Error bounds on the dipole moment μ_z of AlI

AlI has a bond of 2.58 Å, with z pointing from Al to I. Ĥ is the Coulomb Hamiltonian of 10 electrons (28 more are frozen) in 8 orbitals: 7σ² 8σ² 4π⁴ 9σ² of Hartree–Fock (RHF) in def2-TZVP (whose core potential replaces a further 28 electrons, not counted in the labels), and the span of their 3 most occupied MP2 natural virtuals. Its rounded integrals define a finite-basis problem, not the continuum one. Energies are in mEh, with totals counted from E(RHF) = −538.638 Eh. The Fock levels are 7σ −872, 8σ −478, 4π −369, 9σ −319, 5π 181 and 10σ 283. Percentages are uncertified weights of vectors in excitations i → a of the RHF determinant (only the largest are listed).

ψ is the lowest of 328 ¹A₁ states (in C₂v), and A is the dipole moment μ_z, Σqz over all charges q, about the centre of nuclear charge (in D). Operators are projected on these states. Enclose ⟨A⟩ in ψ from the means E, a and standard deviations σ, Δ of Ĥ, A in trial states φ: Ritz vectors in the Hartree–Fock determinant's Krylov spaces. A sharp floor under the second level may be used. Bounds are rounded outwards. Widths are taken from the printed bounds; other table entries, intermediate steps and diagnostics use unrounded values.

As an exception, ratios quoted in the text come from the printed numbers. Bounds on sin θ and the margin after ± are rounded up, and the worst-case cos θ down.

The one-electron matrix of A has the rounded eigenvalues −6.35, −3.12 (×2), −0.82, 4.69, 5.47 (×2), 12.87, and the frozen electrons add −12.75. Filling the unrounded ones from either end with 5 pairs gives A₋ = −30.3 ≤ A ≤ A₊ = 42.7. Shell by shell, RHF gives −12.754 (frozen electrons) − 2×1.692 (7σ) + 2×2.684 (8σ) − 4×1.768 (4π) + 2×7.823 (9σ) ≈ −2.2. The determinant's Δ² = 2×4.78² (9σ → 10σ) + 4×3.13² (4π → 5π) + 2×1.90² (8σ → 10σ) + … ≈ 9.60², and its σ² = 197² is 26% 8σ 4π → 5π 10σ, 20% 4π² → 5π² and 14% 4π 9σ → 5π 10σ. The second ¹A₁ level (96% 4π → 5π), rounded down, is β = 268. A verified Cholesky factorization of Ĥ − β plus a rank-one term proves that only ψ lies below it (this step needs the whole matrix, and is not timed below).

Write ψ = φ cos θ + χ sin θ, with χ ⊥ φ. Any admixture of levels above β adds to the spread of φ's energy, so (Temple, Eckart) tan θ ≤ σ/(β − E), which for Krylov 2 is 71.30/(268 + 33.1): at worst, sin θ = 0.2305 and cos θ = 0.9730. If B ⪰ 0 has mean b in φ, Cauchy–Schwarz gives ⟨B⟩ ≥ ⟨ψ|B|φ⟩²/b ≥ (b cos θ − Δ sin θ)²/b for a positive bracket (Weinhold). Here a = −2.01 and Δ = 8.425. For B = A + 30.3 the bracket is 28.29×0.9730 − 8.425×0.2305 = 25.58, so ⟨A⟩ ≥ −30.3 + 25.58²/28.29 ≈ −7.2. For B = 42.7 − A the bracket is 44.71×0.9730 − 8.425×0.2305 = 41.56, so ⟨A⟩ ≤ 42.7 − 41.56²/44.71 ≈ 4.1. Without Δ, the bound a ± (A₊ − A₋) sin θ = −2.01 ± 16.9 is 3.0 times as wide.

The same steps for each trial state, with the milliseconds taken to find it, give:
φ | dimension | ms | E | σ | a | Δ | sin θ ≤ | lower | upper
RHF | 1 | <0.1 | 0.0 | 197 | −2.19 | 9.60 | 0.593 | −20.1 | 22.1
Krylov 2 | 2 | 0.6 | −33.1 | 71.3 | −2.01 | 8.42 | 0.231 | −7.2 | 4.1
Krylov 4 | 4 | 1 | −36.1 | 14.2 | −1.89 | 8.19 | 0.0466 | −2.8 | −1.0
Krylov 6 | 6 | 1 | −36.3 | 5.30 | −1.81 | 8.22 | 0.0175 | −2.11 | −1.51
Krylov 8 | 8 | 2 | −36.3 | 2.13 | −1.78 | 8.24 | 0.00701 | −1.90 | −1.66
Krylov 12 | 12 | 3 | −36.3 | 0.160 | −1.784 | 8.24 | 0.000526 | −1.793 | −1.775
Krylov 16 | 16 | 3 | −36.3 | 0.0106 | −1.7856 | 8.24 | 3.48×10⁻⁵ | −1.7862 | −1.7850

The RHF value, −2.19429, is first excluded by Krylov 6, and Krylov 16 proves that correlation in this space raises ⟨A⟩ by 0.4080 to 0.4093 D. ⟨A⟩ is negative, as Krylov 4 is the first to prove, so that the I end is the negative one. The width at Krylov 16 is 0.29% of 0.408, the distance from RHF's −2.194 to the uncertified true −1.786.

Diagonalization (uncertified) gives E₀ = −36.31 and ⟨A⟩ = −1.78571, and locates the slack. For some of the trial states, the table compares the bound on sin θ that an exact E₀ would allow with the true value, and then shows what the error χ is made of and how much it changes ⟨A⟩:
φ | E − E₀ | Eckart's √((E − E₀)/(β − E₀)) | true sin θ | χ | unsigned cosine of χ and (A − a)φ | linear term, sin 2θ ⟨χ, Aφ⟩ | ⟨A⟩ − a
Krylov 2 | 3.2 | 0.11 | 0.055 | 43% doubles | 0.24 | 0.22 | 0.23
Krylov 4 | 0.20 | 0.026 | 0.019 | 73% singles | 0.33 | 0.10 | 0.10
Krylov 6 | 0.030 | 0.0099 | 0.0080 | 86% singles | 0.19 | 0.025 | 0.025
Krylov 8 | 0.0038 | 0.0036 | 0.0025 | 76% singles | 0.14 | −0.0057 | −0.0057
Krylov 12 | 1.7×10⁻⁵ | 0.00024 | 0.00014 | 51% singles | 0.64 | −0.0015 | −0.0015

At Krylov 4, the bound on sin θ is 2.5 times the truth: it allows for an error only 304 above E₀, while the root-mean-square excitation is 742.

With Krylov 16's sin θ ≤ 3.48×10⁻⁵, other observables are bounded too:
observable | range | RHF | a | Δ | lower | upper
spatial extent, Σr² over the 10 active electrons, about the centre of nuclear charge (in a₀²) | [77.9, 166.6] | 121.923 | 122.0772 | 11.3 | 122.0764 | 122.0780
kinetic energy, ½Σp² over the 10 active electrons (in Eh) | [9.4, 13.97] | 10.2842 | 10.298631 | 0.635 | 10.298587 | 10.298676

Varying Al–I, with new orbitals, Krylov 16 gives:
Al–I | β − E | σ | sin θ ≤ | range | a | Δ | lower | upper
2.20 Å | 321 | 0.00866 | 2.70×10⁻⁵ | [−29.1, 38.7] | 0.85889 | 7.46 | 0.85848 | 0.85929
2.58 Å | 304 | 0.0106 | 3.48×10⁻⁵ | [−30.3, 42.7] | −1.7856 | 8.24 | −1.7862 | −1.7850
3.00 Å | 306 | 0.0142 | 4.65×10⁻⁵ | [−33.6, 44.8] | −4.9237 | 8.82 | −4.9246 | −4.9228
3.50 Å | 268 | 0.0217 | 8.08×10⁻⁵ | [−42.2, 43.2] | −8.5262 | 9.25 | −8.5278 | −8.5247
4.10 Å | 223 | 0.0266 | 0.000120 | [−56.3, 36.5] | −12.6203 | 9.63 | −12.6226 | −12.6179

So ⟨A⟩ falls at each step from 2.20 Å to 4.10 Å, and it has opposite signs at 2.20 Å and 2.58 Å.